Stark shift of 2-methylphenol at 20 kV/cm

Treat 2-methylphenol (SMILES Cc1ccccc1O), with the dihedral C(also bonded to C and C)–C–O–H near 180°, as a rigid rotor with principal axes a, b and c, ignoring nuclear spin and any torsion or inversion (whose tunnelling can average away a component of a real dipole). Its calculated dipole (B3LYP/def2-SVPD) is 0.26 D along the a axis and 1 D along the b axis. With no angular momentum about the field, a state is a function of the field's direction n = (x, y, z) in the frame (a, b, c). In GHz, with its rounded rotational constants, a coupling of 0.5034 per D·kV/cm and L = −i n×∇ on the unit sphere,

H = 3.27 L_x² + 2.19 L_y² + 1.32 L_z² − 2.6x − 10.1y.

Bound its lowest eigenvalue E, and how well 20 kV/cm orients the dipole. All claims are about this model, not about experiment.

Bounds, including derived ones and any figure marked "at least", are rounded outwards (lower ones down, upper ones up), and the field term's minimum is rounded down. Gaps and percentages come from the printed bounds.

The field term alone gives E ≥ −10.4293. To use the kinetic energy, take Barta's bound E ≥ min Hψ/ψ with ψ = exp(k·n). The linear part of this local energy is (3.51k_x − 2.6)x + (4.59k_y − 10.1)y, when k_z = 0, and the rest is −3.27(n×k)_x² − 2.19(n×k)_y² − 1.32(n×k)_z². Cancelling the linear part, with k ≈ (0.741, 2.2, 0), proves E ≥ −17.1, worse than before. The better choice k = (0.3, 1.05, 0) has

Hψ/ψ ≈ −1.547x − 5.281y − 1.455x² + 0.832xy − 0.119y² − 3.802z².

Add 3.81(x² + y² + z² − 1), which is zero, and complete the squares:

2.355(x + 0.1766y − 0.3285)² + 3.618(y − 0.692)² + 0.007725z² − 5.797.

Done in exact fractions, this gives E ≥ −5.80.

From above, k = (0.4, 1.4, 0) has |⟨n⟩| = coth 2|k| − 1/(2|k|) = 0.662527, with |k| = 1.45602, and energy (0.662527/1.45602)(1.755·0.4² + 2.295·1.4² − 2.6·0.4 − 10.1·1.4). Hence E ≤ −4.732.

For a convergent ladder, keep the spherical harmonics up to J, and within the rest replace the field term by its minimum, about −10.4293. That lowers H and leaves only shell J + 1 coupled; higher shells lie above 1.32(J + 2)(J + 3) − 10.4293. At J = 0 the coupled levels solve E = −2.6²/[3(−6.92 − E)] − 10.1²/[3(−5.84 − E)], the rest of shell 1 lies at −4.97, and the bound is the least of all these.

J | lower | Ritz (upper) | gap/|E| | time
0 | −9.7 | 0 | 202% | 9 ms
1 | −5.7 | −4.1 | 33% | 6 ms
2 | −4.816 | −4.752 | 1.3% | 7 ms
3 | −4.7907 | −4.7893 | 0.029% | 7 ms
4 | −4.790328 | −4.790312 | 0.00033% | 7 ms
5 | −4.7903249 | −4.7903247 | 4.2×10⁻⁶% | 10 ms

So the exponentials miss E by 21% from below and 1.2% from above, and the ladder passes them at J = 1 and J = 2. Second-order perturbation theory, −(2.6²/3.51 + 10.1²/4.59)/3 = −8.05, is too low by at least 3.2. Harmonic libration about the field, with quanta 5.247 and 8.174, gives half their sum less 10.4293, or −3.719, too high by at least 1.0. Taken alone, the dipole along a gives [−0.57493, −0.57492] and the dipole along b gives [−4.5358, −4.5357]; their sum is too low by at least 0.32.

E is concave in the field, and its slope against the relative field is −√(2.6² + 10.1²)⟨cos⟩, for the angle between dipole and field. At 19.8 and 20.2 kV/cm it is at least −4.72051 and −4.86033, against at most −4.79032 midway. So (−4.72051 + 4.79032)/0.01 ≤ √(2.6² + 10.1²)⟨cos⟩ ≤ (−4.79032 + 4.86033)/0.01, and for 2-methylphenol ⟨cos⟩ lies in [0.6693, 0.6713]. The last Ritz state has ⟨n⟩ = (0.193, 0.643, 0), uncertified, for a dipole along (0.249, 0.968, 0). The next eigenvalue of this H, 3.51 above E without a field, lies in [0.9831626, 0.9831651] by the last row's matrices, which is 5.77348 to 5.77349 above it.

Gaps and ratios use the printed bounds unless stated. Intermediate decimals and uncertified values are each rounded from full precision. The comparisons with E use the table's best bounds, which are tighter than the worked exponentials'.